Order of two Bloch levels at M in a tetragonal lattice with space group P4₂/nbc

A particle in the infinite continuum has H = −∇² + V, with

V = −0.8 C₁ + 0.5 C₂ + 0.5 C₃
C₁ = cos 2z
C₂ = cos 2x cos z − cos 2y cos z
C₃ = sin 2x cos y sin 2z − cos x sin 2y sin 2z

The coordinates are the phases bᵢ·r of the cell's reciprocal basis, so ∇² = ∂x² + ∂y² + 0.25∂z², with energies in units of ħ²b₁²/2m. Reciprocal vectors G = (h, j, l) have integer entries, and |G|² = h² + j² + 0.25l².

At Bloch vector k = (1/2, 1/2, 0), sector A is even under (x, y, z) → (−y + π, −x + π, −z + π), and odd under (−y, −x, z + π) and (y + π, x + π, z + π). Sector B is even under (−y, −x, z + π), and odd under (y + π, x + π, z + π) and (x + π, y + π, −z). Bound their lowest levels, E_A and E_B, and Δ = E_B − E_A.

Bounds are rounded outwards (lower ones down, upper ones up), and each term in a sum's upper bound is rounded up. Percentages and bounds on Δ come from the printed numbers.

Term by term V ≥ −(0.8×1 + 0.5×2 + 0.5×2) = −2.8, and subdividing the cell proves V ≥ v = −1.81.

Sector A has symmetrized waves of kinetic energy 0.5, 0.75, 1.5, …, of which seven are needed.

function | kinetic energy t | mean square
f₁ = sin(x/2 + y/2) | 0.5 | 1/2
f₂ = sin(x/2 + y/2) cos 2z | 1.5 | 1/4
f₃ = sin(3x/2 − y/2) cos z + sin(x/2 − 3y/2) cos z | 2.75 | 1/2
f₄ = cos(3x/2 + y/2) sin 2z − cos(x/2 + 3y/2) sin 2z | 3.5 | 1/2
f₅ = sin(5x/2 + y/2) cos z − sin(x/2 + 5y/2) cos z | 6.75 | 1/2
f₆ = cos(5x/2 − y/2) sin 2z − cos(x/2 − 5y/2) sin 2z | 7.5 | 1/2
f₇ = cos(5x/2 + 3y/2) sin 2z − cos(3x/2 + 5y/2) sin 2z | 9.5 | 1/2

C₁f₁ = f₂
C₂f₁ = −(1/2) f₃ + (1/2) f₅
C₃f₁ = (1/4) f₄ − (1/4) f₆ − (1/4) f₇
Vf₁ = −0.8 f₂ − 0.25 f₃ + 0.125 f₄ + 0.25 f₅ − 0.125 f₆ − 0.125 f₇

So f₁ has energy θ = 0.5, and squared couplings (after normalization) w₂ = 0.8²/2 = 0.32, w₃ = 0.25² = 0.0625, w₄ = 0.125² = 0.015625, w₅ = 0.25² = 0.0625, w₆ = 0.125² = 0.015625 and w₇ = 0.125² = 0.015625. W = V − v is nonnegative with mean 1.81 in f₁, so Cauchy–Schwarz gives W ≥ |Wf₁⟩⟨Wf₁|/⟨f₁, Wf₁⟩ (Aronszajn). This rank-one term lifts the lowest level of −∇² + v from −1.31 to at least E, for any E between that and the next level, −1.06, at which Σ w/(t + v − E) ≤ 1.81²/(E + 1.31) − 1.81. At E = −1.07 the left side is 0.32/0.76 + 0.0625/2.01 + 0.015625/2.76 + 0.0625/6.01 + 0.015625/6.76 + 0.015625/8.76 ≤ 0.422 + 0.032 + 0.006 + 0.011 + 0.003 + 0.002 = 0.476 and the right is at least 11.84, so E_A ≥ −1.07. V averages 0 in f₂, so f₁ + u f₂ has energy (0.5 − 0.8 u + 0.75 u²)/(1 + 0.5 u²), and u = 0.64 gives E_A ≤ 0.25.

Sector B starts at t = 0.5, 1.5, 1.5, …, of which eight are needed.

function | t | mean square
g₁ = cos(x/2 + y/2) | 0.5 | 1/2
g₂ = cos(x/2 + y/2) cos 2z | 1.5 | 1/4
g₃ = cos(3x/2 − y/2) cos z − cos(x/2 − 3y/2) cos z | 2.75 | 1/2
g₄ = sin(3x/2 + y/2) sin 2z − sin(x/2 + 3y/2) sin 2z | 3.5 | 1/2
g₅ = sin(3x/2 − 3y/2) sin 2z | 5.5 | 1/4
g₆ = cos(5x/2 + y/2) cos z − cos(x/2 + 5y/2) cos z | 6.75 | 1/2
g₇ = sin(5x/2 − y/2) sin 2z + sin(x/2 − 5y/2) sin 2z | 7.5 | 1/2
g₈ = sin(5x/2 + 3y/2) sin 2z − sin(3x/2 + 5y/2) sin 2z | 9.5 | 1/2

C₁g₁ = g₂
C₂g₁ = (1/2) g₃ + (1/2) g₆
C₃g₁ = (1/4) g₄ + (1/2) g₅ + (1/4) g₇ + (1/4) g₈
Vg₁ = −0.8 g₂ + 0.25 g₃ + 0.125 g₄ + 0.25 g₅ + 0.25 g₆ + 0.125 g₇ + 0.125 g₈

Here θ = 0.5, and w₂ = 0.8²/2 = 0.32, w₃ = 0.25² = 0.0625, w₄ = 0.125² = 0.015625, w₅ = 0.25²/2 = 0.03125, w₆ = 0.25² = 0.0625, w₇ = 0.125² = 0.015625 and w₈ = 0.125² = 0.015625. Now W has mean 1.81, and E = −0.47 lies between −1.31 and −0.31. The sum is 0.32/0.16 + 0.0625/1.41 + 0.015625/2.16 + 0.03125/4.16 + 0.0625/5.41 + 0.015625/6.16 + 0.015625/8.16 ≤ 2.000 + 0.045 + 0.008 + 0.008 + 0.012 + 0.003 + 0.002 = 2.078, against 1.81²/0.84 − 1.81 ≥ 2.09, so E_B ≥ −0.47. V averages 0 in g₂, so g₁ + u g₂ has energy (0.5 − 0.8 u + 0.75 u²)/(1 + 0.5 u²), and u = 0.64 gives E_B ≤ 0.25.

So far −0.72 ≤ Δ ≤ 1.32, which leaves the order open. Now let P project on a sector's n functions of least kinetic energy, listed above or not. Ritz's upper bound ignores the rest. Schur's lower bound keeps the couplings to them, but lowers V to −1.81 among them. Aronszajn's lowers W = V + 1.81 ≥ 0 to WP(PWP)⁻¹PW, and also bounds the second level, which Temple's inequality needs.

sector | n | Ritz (upper) | Schur | Aronszajn | Temple | (upper − best lower)/splitting | time
A | 1 | 0.50 | −1.07 | −1.07 | no bound | 3.4×10⁴% | 4 ms
A | 3 | 0.25 | 0.09 | 0.10 | −0.39 | 3209% | 4 ms
A | 7 | 0.203 | 0.152 | 0.155 | −0.037 | 1027% | 5 ms
A | 18 | 0.188 | 0.163 | 0.164 | 0.033 | 513% | 5 ms
A | 40 | 0.16865 | 0.16821 | 0.16822 | 0.16298 | 9.2% | 12 ms
A | 91 | 0.168277 | 0.168264 | 0.168265 | 0.167992 | 0.26% | 29 ms
A | 205 | 0.16826574 | 0.16826571 | 0.16826571 | 0.16826503 | 0.00064% | 0.1 s
B | 1 | 0.50 | −0.62 | −0.47 | no bound | 2.1×10⁴% | 5 ms
B | 3 | 0.25 | 0.08 | 0.10 | −0.43 | 3209% | 4 ms
B | 8 | 0.200 | 0.149 | 0.152 | 0.016 | 1027% | 5 ms
B | 18 | 0.184 | 0.158 | 0.159 | 0.073 | 535% | 7 ms
B | 41 | 0.16392 | 0.16354 | 0.16355 | 0.16037 | 7.9% | 13 ms
B | 91 | 0.163605 | 0.163590 | 0.163590 | 0.163377 | 0.32% | 32 ms
B | 202 | 0.16359136 | 0.16359133 | 0.16359133 | 0.16359077 | 0.00064% | 0.1 s

Hence −0.00467441 ≤ Δ ≤ −0.00467435, and B is lower. Among all the levels at this k (uncertified), E_A is shared by bands 3 and 4 and E_B is shared by bands 1 and 2.

First-order perturbation theory gives Δ = 0, missing the splitting. Second order gives 0.5 − 0.32/1 − 0.0625/2.25 − 0.015625/3 − 0.0625/6.25 − 0.015625/7 − 0.015625/9 ≈ 0.13305 for A, which is provably too low, by about 753% of |Δ|. For B it gives 0.5 − 0.32/1 − 0.0625/2.25 − 0.015625/3 − 0.03125/5 − 0.0625/6.25 − 0.015625/7 − 0.015625/9 ≈ 0.12680, which is provably too low, by about 787% of |Δ|.

Against E_B ≈ 0.1636, at n = 8 the Ritz value, 0.1991, is 0.0355 too high and the Schur bound, 0.1494, is 0.0142 too low. The omitted part of the state has mean kinetic energy 5.9 and mean potential −0.4 (uncertified), where the bound assumes −1.81. Giving every omitted function the least of their kinetic energies, 4.5, makes the Schur bound 0.1201, which multiplies its error by 3.1. Using the floor −2.8 instead makes the Schur bound 0.1296, which multiplies its error by 2.4.